Temple's bound with a proved gap for a C₈H₄ cation with three squares in the Hubbard model

The neutral parent is C₈H₄, with the SMILES C1=CC2=C1C1=CC=C21. Its eight carbons, numbered in that order, have one π orbital each, and the 10 bonds are 1–2–…–8, 1–4, 3–8 and 5–8. The Hamiltonian is H = −t Σ hᵢⱼ + U Σ nᵢ↑nᵢ↓, where hᵢⱼ = Σσ (c†ᵢσ cⱼσ + h.c.) hops along a bond. Here t = 1 and U = 1, so energies are in units of t.

With seven π electrons and total spin 1/2, this finite lattice model has 2,352 multiplets, with energies E₀ ≤ E₁ ≤ …. We bound E₀ from both sides, using only products of the Hamiltonian with vectors.

Bounds are rounded outwards: lower ones (including Temple's ρ) down, and upper ones (the mean energies) up. Differences and percentages come from the printed numbers.

Temple's inequality says that a state with mean energy m and variance σ² gives E₀ ≥ m − σ²/(ρ − m), provided that m < ρ ≤ E₁. It follows from ⟨(H − E₀)(H − ρ)⟩ ≥ 0. A Ritz value for E₁ is an upper bound, so it can't serve as ρ. But the repulsion is positive, so no level Eⱼ falls as U grows, and at U = 0 all are known. The Hückel levels are ±2.618, ±1.618, ±0.618 and ±0.382. Listing their occupations from the lowest up, the free doublets begin:

level | occupations | energy
E₀ | 2221 | −10.090
E₁ | 2212 | −9.854
E₂ | 22201 | −9.326
E₃–E₅ | 222001, 22111 | −9.090
E₆–E₉ | 221101, 22021, 2122 | −8.854
E₁₀ | 220201 | −8.618
E₁₁ | 22102 | −8.326
E₁₂–E₁₇ | 2220001, 221011, 22012, … | −8.090
E₁₈–E₂₇ | 2211001, 221002, 220111, … | −7.854

The free E₁ gives ρ = −9.855, but at U = 1 the best trial state has m = −8.71354, which is above it. So start from E₁₈ ≥ −7.855 and raise U in steps, with the start and the steps planned from the numerical low spectrum up to the final U. Eⱼ ≥ x means that at most j levels lie below x, so finding i of them in a window under x leaves at most j − i below the window, there and at all larger U. Residuals verify each value to 10⁻⁴ (0.05 s in all, without the planning).

U | known | eigenvalues found below that | conclusion
0.1 | E₁₈ ≥ −7.855 | −7.9115, −7.9163, −7.9267, −7.9374, −7.9474, −7.9566 | E₁₂ ≥ −7.957
0.25 | E₁₂ ≥ −7.957 | −7.9657 | E₁₁ ≥ −7.966
0.4 | E₁₁ ≥ −7.966 | −8.0356, −8.1686, −8.2504, −8.2767, −8.2911, −8.4034, −8.4999, −8.5391 | E₃ ≥ −8.540
0.55 | E₃ ≥ −8.540 | −8.5628 | E₂ ≥ −8.563
0.9 | E₂ ≥ −8.563 | −8.6168 | E₁ ≥ −8.617

So ρ = −8.617 is valid at U = 1, whereas such a chain from E₁₁ or E₁₂ is estimated to end near −8.81 or −8.74. The trial states are Lanczos vectors grown from the free ground doublet, which has Σ⟨nᵢ↑nᵢ↓⟩ = 4×0.160 + 4×0.215 = 1.500, and so m ≈ −10.090 + 1×1.500. The tridiagonal matrix begins with −8.59, −3.06, −1.72, 0.01, 1.83 on its diagonal and 0.76, 2.24, 3.35, 4.20 beside it. Lehmann's bound is Temple's for the vector of the same Krylov space that makes it highest. Widths are shares of the 0.124 that m gains in all.

Lanczos steps | m ≥ E₀ | σ² | ρ − m | Temple | width | Lehmann | width
0 | −8.590 | 0.580 | −0.027 | no bound | – | no bound | –
1 | −8.69318 | 0.0904 | 0.07618 | −9.88 | 957% | −9.75 | 852%
2 | −8.7079 | 0.0269 | 0.0909 | −9.01 | 244% | −8.94 | 187%
3 | −8.711 | 0.00994 | 0.094 | −8.82 | 88% | −8.782 | 57%
4 | −8.713 | 0.00308 | 0.096 | −8.746 | 27% | −8.735 | 18%
6 | −8.7135 | 0.000160 | 0.0965 | −8.7152 | 1.4% | −8.7149 | 1.1%
8 | −8.71354 | 0.000015 | 0.09654 | −8.71370 | 0.13% | −8.71365 | 0.089%

Taking E₀ ≈ −8.71354, after two steps the upper bound is off by 0.0056 and Temple's by 0.30. The inequality allows the admixed states to sit at ρ, 0.0965 above E₀, while their typical excitation energy σ²/(m − E₀) is 0.0269/0.0056 ≈ 4.8. The numerical E₁ ≈ −8.493 in place of ρ would narrow Temple's last bracket by a factor of 2.28. Temple's last bound is −8.71370, and Lehmann's best gives −8.71365 ≤ E₀ ≤ −8.71354. This doublet is nondegenerate, with the next at least 0.09654 higher.